Four electrons on a sphere around a monopole

Four electrons move on a continuous sphere of radius R = 1 bohr, pierced evenly by four flux quanta (all Landau levels, no Zeeman term). In units of R and ħ²/mR², and with kinetic momenta π, H = Σ½πᵢ² + ΣV over six pairs, with V = 1/r along the chord r. E is the lowest level with S = 0, L = 3.

Bounds are rounded outwards (lower ones down, upper ones up). Gaps come from the printed numbers.

Shells l = 2, 3, 4, 5, … have energies 1, 4, 8, 13, … This symmetry first occurs in the configuration (2)⁴, and has 1, 6, 9, 6, 9, 22, 6, … multiplets at kinetic energies 4, 7, 10, 11, 13, 14, 16, … So r ≤ 2 gives E ≥ 4 + 6 × 0.5 = 7.

In Legendre polynomials 1/r = ΣPₖ and r = 4/3 − (4/5)P₁ − (4/21)P₂ − (4/45)P₃ − (4/77)P₄ − … By exchange symmetry and angular momentum J, that state and the first of some other symmetries have these numbers of pairs.
pair | J | ⟨1/r⟩ = ⟨P₀⟩ + ⟨P₁⟩ + … | ⟨r⟩ | S = 0, L = 3 | S = 2, L = 2 | S = 1, L = 2 | S = 1, L = 4
(2)², antisymmetric | 1 | 1 − 5/9 + 1/7 + 0 − 1/189 = 110/189 | 520/297 | 3/2 | 9/5 | 9/5 | 11/10
(2)², antisymmetric | 3 | 1 + 0 − 8/49 − 5/196 − 1/1764 = 715/882 | 2210/1617 | 3/2 | 21/5 | 11/5 | 29/10
(2)², symmetric | 2 | 1 − 1/3 − 3/49 + 2/49 + 1/441 = 286/441 | 2600/1617 | 3/2 | 0 | 8/7 | 9/14
(2)², symmetric | 4 | 1 + 4/9 + 4/49 + 1/196 + 1/15876 ≈ 1.5312 | 0.96177 | 3/2 | 0 | 6/7 | 19/14
For S = 0, L = 3, first order is 4 + 1 × (0.8730 + 1.2160 + 0.9728 + 2.2968), so E ≤ 9.359. Bazley's V ≥ Π(ΠV⁻¹Π)⁻¹Π, with Π projecting on this configuration, puts 1/⟨r⟩ for ⟨1/r⟩, giving 4 + 1 × (0.8567 + 1.0975 + 0.9329 + 1.5596) ≈ 8.447, but the untouched levels start at 7, so only that much is proved.

Projecting V + c on all products under a kinetic cut leaves the others above cut − 6c. For example 1/(V + 2.6) ≈ 0.289 − 0.0563P₁ − 0.0381P₂ − 0.0277P₃ − … Against Rayleigh–Ritz there, relative to the Coulomb shift 5.04:
cut | multiplets | c | lower | upper | gap | time
10 | 7 | 0.1 | 8.699 | 9.152 | 9.0% | 70 ms
14 | 31 | 0.8 | 8.858 | 9.083 | 4.5% | 0.21 s
19 | 95 | 1.6 | 8.921 | 9.052 | 2.6% | 0.47 s
25 | 219 | 2.6 | 8.947 | 9.043 | 1.9% | 2.0 s
At the last cut c = 0 would give 8.905. Altogether 8.947 ≤ E ≤ 9.043. In the trial state's main configurations, the projected (and trial) state has weight 0.951 (0.935) in (2)⁴, 0.040 (0.052) in (2)³(3), 0.005 (0.008) in (2)²(3)², 0.001 (0.002) in (2)²(3)(4) and 0.001 (0.002) in (2)³(4), and its pairs average P₁ ≈ −0.154 (−0.158), P₂ ≈ −0.037 (−0.043) and P₃ ≈ 0.004 (0.001).

The same method encloses those other symmetries' lowest levels.
symmetry | first in | first order | lowest level | against E
S = 2, L = 2 | (2)⁴ | 4 + 1 × (1.0476 + 3.4048) ≈ 8.452 | [8.3963, 8.4047] | 0.5423 to 0.6467 below
S = 1, L = 2 | (2)⁴ | 4 + 1 × (1.0476 + 1.7834 + 0.7412 + 1.3125) ≈ 8.885 | [8.616, 8.690] | 0.257 to 0.427 below
S = 1, L = 4 | (2)⁴ | 4 + 1 × (0.6402 + 2.3509 + 0.4169 + 2.0781) ≈ 9.486 | [9.06, 9.18] | 0.017 to 0.233 above